Frustrating spins 1/2 and 1 on an 8-site fragment of the face-centred cubic lattice

Sites 1, 2, 3, 4, 7, 8 have spin s = 1; sites 5, 6 have spin s = 1/2. H = Σ J Sᵢ·Sⱼ over 10 bonds:
J = 1 on 1–3, 2–8, 3–5, 3–6, 4–6, 5–7, 5–8, 6–8
J = x on 1–5, 2–6
As x rises from 0, bound the first point x* at which the ground state's total spin changes.

Bounds are rounded outwards (lower ones down, upper ones up), and the intercepts and slopes of the states' lines are rounded up. Percentages come from the printed bounds.

Write H = A + xB. For x ≤ 0, Lieb–Mattis applies to the sublattices {1,2,5,6} and {3,4,7,8}, of spins 2×1 + 2×1/2 = 3 and 4×1 = 4, so S = 1. Let E be the lowest energy with S = 1, and F that of the other 7 sectors. Certified diagonalization (<0.1 s) gives, at x = 0:
S | multiplets | energy ≥ | slope ⟨B⟩ ≤
0 | 51 | −6.891 | 0.742
1 | 127 | −7.102 | 0.821
2 | 145 | −6.627 | 0.764
3 | 113 | −5.860 | 0.607
4 | 64 | −4.420 | 0.498
The 3 sectors left out have energy ≥ −2.453.

Split B into solvable pieces:
  S₁·S₅ ≥ −(1/2)×(1 + 1) = −1; likewise S₂·S₆
So B ≥ −2×1 = −2. By Weyl, F ≥ −6.891 − 2x while E's state at x = 0 gives E ≤ −7.101 + 0.821x, so x* ≥ 0.21/2.821 ≥ 0.0744.

E and F are concave, so they lie above their chords and below their states' lines ⟨A⟩ + x⟨B⟩. The spin holds while one of E's lines is under F's chords, and has changed once one of F's lines is under E's chords. A coarse scan first finds the spin changed at x = 1.5, so start there.
x = 1.5: E ≥ −6.877 with line −5.379 − 0.998x, and F ≥ −6.927 (S = 0) with line −5.369 − 1.037x.
  −7.101 + 0.821x minus F's chord is −0.21 at 0 and 1.0575 at 1.5, so x* ≥ 1.5×0.21/1.2675 ≥ 0.24.
  −5.369 − 1.037x minus E's chord is 1.733 at 0 and −0.0475 at 1.5, so x* ≤ 1.5×1.733/1.7805 ≤ 1.46.
x = 1: E ≥ −6.575 with line −6.457 − 0.116x, and F ≥ −6.563 (S = 0) with line −6.205 − 0.356x.
  −7.101 + 0.821x minus F's chord is −0.21 at 0 and 0.283 at 1, so x* ≥ 1×0.21/0.493 ≥ 0.42.
  −5.369 − 1.037x minus E's chord is 0.169 at 1 and −0.0475 at 1.5, so x* ≤ 1 + 0.5×0.169/0.2165 ≤ 1.40.
x = 0.7: E ≥ −6.627 with line −6.92 + 0.42x, and F ≥ −6.533 (S = 0) with line −6.632 + 0.144x.
  [0, 0.7] is safe: at worst, where two of E's lines meet at 0.181/0.401, −6.730 < −6.661.
  [0.7, 1] is safe: at worst, where two of E's lines meet at 0.463/0.536, −6.557 < −6.550.
  −6.457 − 0.116x minus F's chord is −0.01 at 1 and 0.296 at 1.5, so x* ≥ 1 + 0.5×0.01/0.306 ≥ 1.01.
x = 1.2: E ≥ −6.641 with line −5.995 − 0.537x, and F ≥ −6.667 (S = 0) with line −5.859 − 0.673x.
  −6.457 − 0.116x minus F's chord is −0.01 at 1 and 0.0708 at 1.2, so x* ≥ 1 + 0.2×0.01/0.0808 ≥ 1.02.
  −5.859 − 0.673x minus E's chord is 0.043 at 1 and −0.0256 at 1.2, so x* ≤ 1 + 0.2×0.043/0.0686 ≤ 1.13.
x = 1.1: E ≥ −6.5969 with line −6.23 − 0.3335x, and F ≥ −6.6069 (S = 0) with line −6.0334 − 0.5213x.
  −6.457 − 0.116x minus F's chord is −0.01 at 1 and 0.0223 at 1.1, so x* ≥ 1 + 0.1×0.01/0.0323 ≥ 1.030.
  −6.0334 − 0.5213x minus E's chord is 0.0203 at 1 and −0.00993 at 1.1, so x* ≤ 1 + 0.1×0.0203/0.03023 ≤ 1.068.
x = 1.05: E ≥ −6.583 with line −6.3461 − 0.2254x, and F ≥ −6.5829 (S = 0) with line −6.1203 − 0.4404x.
  −6.3461 − 0.2254x minus F's chord is −0.0085 at 1 and 0.00013 at 1.05, so x* ≥ 1 + 0.05×0.0085/0.00863 ≥ 1.0492.
  −6.1203 − 0.4404x minus E's chord is 0.00028 at 1.05 and −0.00784 at 1.1, so x* ≤ 1.05 + 0.05×0.00028/0.00812 ≤ 1.0518.

So 1.0492 ≤ x* ≤ 1.0518. The width is 0.25% of the lower end, and Weyl's bound reached 7.1% of that end. To first order in x, S = 0 would cross at (−6.891 + 7.102)/(0.821 − 0.742) ≈ 2.67. Classical spins start to cant near 0.667. Further diagonalization finds a ground state with S = 0 at x = 1.06, 1.5, 2, 3, 5 and 10.